Lowest level of a polyomino of 14 squares with free and hard walls

· · A · · ·
· · B · · ·
· · C D E F
G H I J K ·
· · L M N ·

In the union of these 14 unit squares, a particle has the energy ∫|∇ψ|² + ∮αψ², so that ∂ψ/∂n + αψ = 0 on the boundary. Here α = ∞ (hard, ψ = 0) along the right of F and the bottom of F; and α = 0 (free, or Neumann) on every other wall. Bound the lowest eigenvalue λ, in the continuum. How does λ respond to a change of one wall?

Bounds are rounded outwards (lower ones down, upper ones up). Gaps come from the printed bounds.

Along a straight run of squares, the energy per unit probability is at least the lowest level of an interval with the same length and end coefficients.

direction | runs | length | α at the ends | level ≥
along x | A, B | 1 | 0, 0 | 0
along x | CDEF | 4 | 0, ∞ | 0.1542
along x | GHIJK | 5 | 0, 0 | 0
along x | LMN | 3 | 0, 0 | 0
along y | ABCIL | 5 | 0, 0 | 0
along y | DJM, EKN | 3 | 0, 0 | 0
along y | F | 1 | 0, ∞ | 2.4674
along y | G, H | 1 | 0, 0 | 0

No square's two runs are cheaper than A's, so slicing gives only λ ≥ 0.

From above, try a piecewise bilinear ψ with these corner values:

 ·  · 19 19  ·  ·  ·
 ·  · 18 18  ·  ·  ·
 ·  · 16 15  8  4  0
19 18 16 14 10  0  0
19 18 16 14 11 10  ·
 ·  · 15 14 12 11  ·

Summed over A to N, ∫|∇ψ|² = (6 + 40 + 16 + 192 + 336 + 64 + 6 + 24 + 24 + 76 + 444 + 16 + 40 + 12)/6 = 216 and ∫ψ² = (12324 + 10120 + 8380 + 5064 + 1248 + 64 + 12324 + 10416 + 8112 + 5440 + 2364 + 7840 + 5872 + 4362)/36 = 15655/6. So λ ≤ 1296/15655 ≤ 0.08279.

Hersch's method gives each shared edge its own number p, and adds p∫ψ² over that edge to the energy on one side and −p∫ψ² on the other, which changes nothing in total. Each square then separates into intervals with these Robin coefficients at their ends (α at walls), and λ is at least the lowest square's level. The table gives each interval's two coefficients and its ground state, with rounded constants and coordinates measured within the square, and adds up the exact levels, each rounded down.

square | x ends: ground state | y ends: ground state | level ≥
A | (0, 0): 1 | (0.04, 0): cos(0.199(1−y)) | 0.0394
B | (0, 0): 1 | (0.09, −0.04): cos(0.214y − 0.40) | 0.0456
C | (0, 0.17): cos(0.401x) | (−0.02, −0.09): cosh(0.335y − 0.060) | 0.1607 − 0.1123 = 0.0484
D | (−0.17, 0.33): cos(0.314x + 0.50) | (−0.05, 0): cosh(0.225(1−y)) | 0.0986 − 0.0509 = 0.0477
E | (−0.33, 1.7): sin(0.741(1−x) + 0.41) | (−0.43, 0): cosh(0.707(1−y)) | 0.5487 − 0.4993 = 0.0494
F | (−1.7, ∞): sinh(1.55(1−x)) | (∞, 0): sin(πy/2) | −2.4173 + 2.4674 = 0.0501
G | (0, 0.04): cos(0.199x) | (0, 0): 1 | 0.0394
H | (−0.04, 0.09): cos(0.214x + 0.19) | (0, 0): 1 | 0.0456
I | (−0.09, 0.1): sin(0.0316(1−x) + 0.31) | (0.02, 0.02): cos(0.200y − 0.10) | 0.0009 + 0.0398 = 0.0407
J | (−0.1, 0.18): cos(0.246x + 0.39) | (−0.06, 0.05): cosh(0.114(1−y) + 0.47) | 0.0603 − 0.0131 = 0.0472
K | (−0.18, 0): cosh(0.437(1−x)) | (−0.11, 0.43): cos(0.496y + 0.22) | −0.1914 + 0.2460 = 0.0546
L | (0, 0.07): cos(0.262x) | (0, −0.02): cosh(0.142y) | 0.0683 − 0.0202 = 0.0481
M | (−0.07, 0.06): cosh(0.119(1−x) + 0.55) | (0, 0.06): cos(0.243y) | −0.0143 + 0.0588 = 0.0445
N | (−0.06, 0): cosh(0.247(1−x)) | (0, 0.11): cos(0.326y) | −0.0613 + 0.1060 = 0.0447

Hence λ ≥ 0.0394, set by A and G. Subdividing tightens this. Each row below uses the optimal p on its grid for the lower bound, and Rayleigh–Ritz with piecewise biquadratic functions for the upper one. Graded parts grow as 1:3:5:… from both ends.

parts per side | numbers p | functions | lower | upper | gap/upper | time
1 | 17 | 74 | 0.0450 | 0.0701 | 36% | 6 ms
2 equal | 90 | 260 | 0.0502 | 0.0667 | 25% | 10 ms
4 graded | 404 | 968 | 0.0557 | 0.0634 | 12% | 30 ms
8 graded | 1704 | 3728 | 0.0587 | 0.0620 | 5.3% | 0.1 s
16 graded | 6992 | 14624 | 0.0600 | 0.0615 | 2.4% | 0.5 s

With a single wall changed, the same two methods give these enclosures of λ, for seven of the twelve walls.

wall | α | lower | upper
bottom of F | ∞ → 0 | 0.03833 | 0.03838
right of F | ∞ → 0 | 0.0581 | 0.0602
top of A | 0 → ∞ | 0.1016 | 0.1041
top of DEF | 0 → ∞ | 0.1658 | 0.1700
left of ABC | 0 → ∞ | 0.236 | 0.247
left of G | 0 → ∞ | 0.1091 | 0.1117
bottom of GH | 0 → ∞ | 0.1698 | 0.1750